An acceptor in a spherical valence band under uniaxial strain

The Luttinger parameters are γ₁ = 1 and γ₂ = γ₃ = 0.4. With spin-3/2 matrices J, in effective atomic units, H = p² − 0.4(p·J)² − J_z² − 1/r. Enclose E, the lowest level with F_z = L_z + J_z = 1/2 and odd parity, in the 3D continuum.

Bounds are rounded outwards (lower ones down, upper ones up). Gaps and percentages come from the printed numbers.

The bands' inverse masses are 0.2 and 1.8. At p = 0 the states J_z = 3/2, 1/2, −1/2, −3/2 have energies −2.25, −0.25, −0.25 and −2.25, so the lowest edge is E₀ = −2.25. The kinetic energy is ½p·Gp for a 12×12 matrix G, whose symmetric choice has eigenvalues −0.6 (×4), 1.4 (×6) and 3 (×2). The momenta commute, so 0.8iε_abc J_c can be added to G_ab for free, which makes them 0.2 (×10) and 5 (×2).

The kinetic energy is at least 0.1p², and the sector's lowest Coulomb level has n = 2, so E ≥ −1/(2·0.2·2²) − 2.25 ≥ −2.8750. From above, the trial function r e^(−λr) with nℓ, m, spin = 2p, −1, 3/2 has ⟨H⟩ = 0.58λ² − 0.5λ − 2.25, and λ = 0.43 gives E ≤ −2.3577.

To prove E ≥ ε, show that H − ε has no negative eigenvalue. For a share t of the kinetic energy, write H − ε = [t(p² + λ²)/2 − 1/r] + W. The bracket is diagonal in the Sturmians, which are Coulomb functions with the common exponent λ and ⟨1/r⟩ = 1. Its entries are tλn − 1, with n = radial nodes + ℓ + 1, so only the first few are negative. W is a sum of squares ‖Xψ‖². Projecting each Xψ on a few Sturmians can only lower it, and leaves a finite matrix (Bazley–Fox).

Now every square is projected on n ≤ N + 1 and ℓ ≤ max ℓ + 1. The upper bound is Rayleigh–Ritz's on n ≤ N, with its own λ, and both are checked in interval arithmetic.
N | max ℓ | functions | λ | t | lower | upper | gap/binding | seconds, given λ
2 | 1 | 3 | 1.5 | 0.194 | −2.469 | −2.359 | 0.80 | 0.1
3 | 2 | 6 | 1.3 | 0.196 | −2.416 | −2.362 | 0.39 | 0.1
4 | 3 | 13 | 1.3 | 0.17 | −2.3966 | −2.3778 | 0.14 | 0.1
6 | 5 | 31 | 1.3 | 0.16 | −2.3893 | −2.3844 | 0.036 | 0.1
8 | 6 | 53 | 1.3 | 0.16 | −2.38778 | −2.3857 | 0.015 | 0.1
11 | 7 | 102 | 1.3 | 0.16 | −2.38738 | −2.38705 | 0.0024 | 0.1
15 | 8 | 162 | 1.3 | 0.16 | −2.387285 | −2.38713 | 0.0011 | 0.2
21 | 9 | 300 | 1.3 | 0.16 | −2.387260 | −2.387238 | 1.6e-4 | 0.4
29 | 11 | 524 | 1.3 | 0.16 | −2.3872514 | −2.3872490 | 1.7e-5 | 0.9
The binding energy obeys 0.1372490 ≤ E₀ − E ≤ 0.1372514, and relative gaps use its lower end. The earlier lower bound falls short of the best upper one by 355% (heaviest mass).

At N = 21 and ε = −2.387260, W = ½p·(G − 0.16)p + diag(0.00206, 2.00206, 2.00206, 0.00206).

Keeping only the lowest angular momenta, at N = 21 and the same λ, with t searched afresh:
max ℓ | its weight in ψ at N = 29 (uncertified) | lower | upper
1 | 0.8238 | −2.412 | −2.363
3 | 0.1527 | −2.3913 | −2.3817
5 | 0.0209 | −2.38788 | −2.38638
7 | 0.0024 | −2.387326 | −2.38714

The best Ritz function's moments (uncertified), with the first trial's in brackets, are ⟨1/r⟩ ≈ 0.332 (0.215), ⟨r⟩ ≈ 4.18 (5.81), ⟨p²⟩ ≈ 0.630 (0.185), ⟨J_z⟩ ≈ 1.48 (1.50) and ⟨J_z²⟩ ≈ 2.22 (2.25).

Varying the coefficient of J_z²:
coefficient of J_z² | E₀ | binding at least | at most
0 | 0 | 0.57116 | 0.57118
−0.5 | −1.125 | 0.18872 | 0.18873
−1 | −2.25 | 0.13724 | 0.13726
−2 | −4.5 | 0.12630 | 0.12632
−4 | −9 | 0.12264 | 0.12266

The sector's lowest level of H + gJ_z² is concave in g, and its slope is the mean ⟨J_z²⟩. So the chords between lower bounds at ±g and E ≤ −2.3872490 enclose that mean.
g | lower at g | lower at −g | mean ≥ | ≤
0.3 | −1.7284887 | −3.0564309 | 2.195 | 2.231
0.03 | −2.3206618 | −2.4539249 | 2.2195 | 2.2226
0.003 | −2.3805884 | −2.3939151 | 2.2202 | 2.2221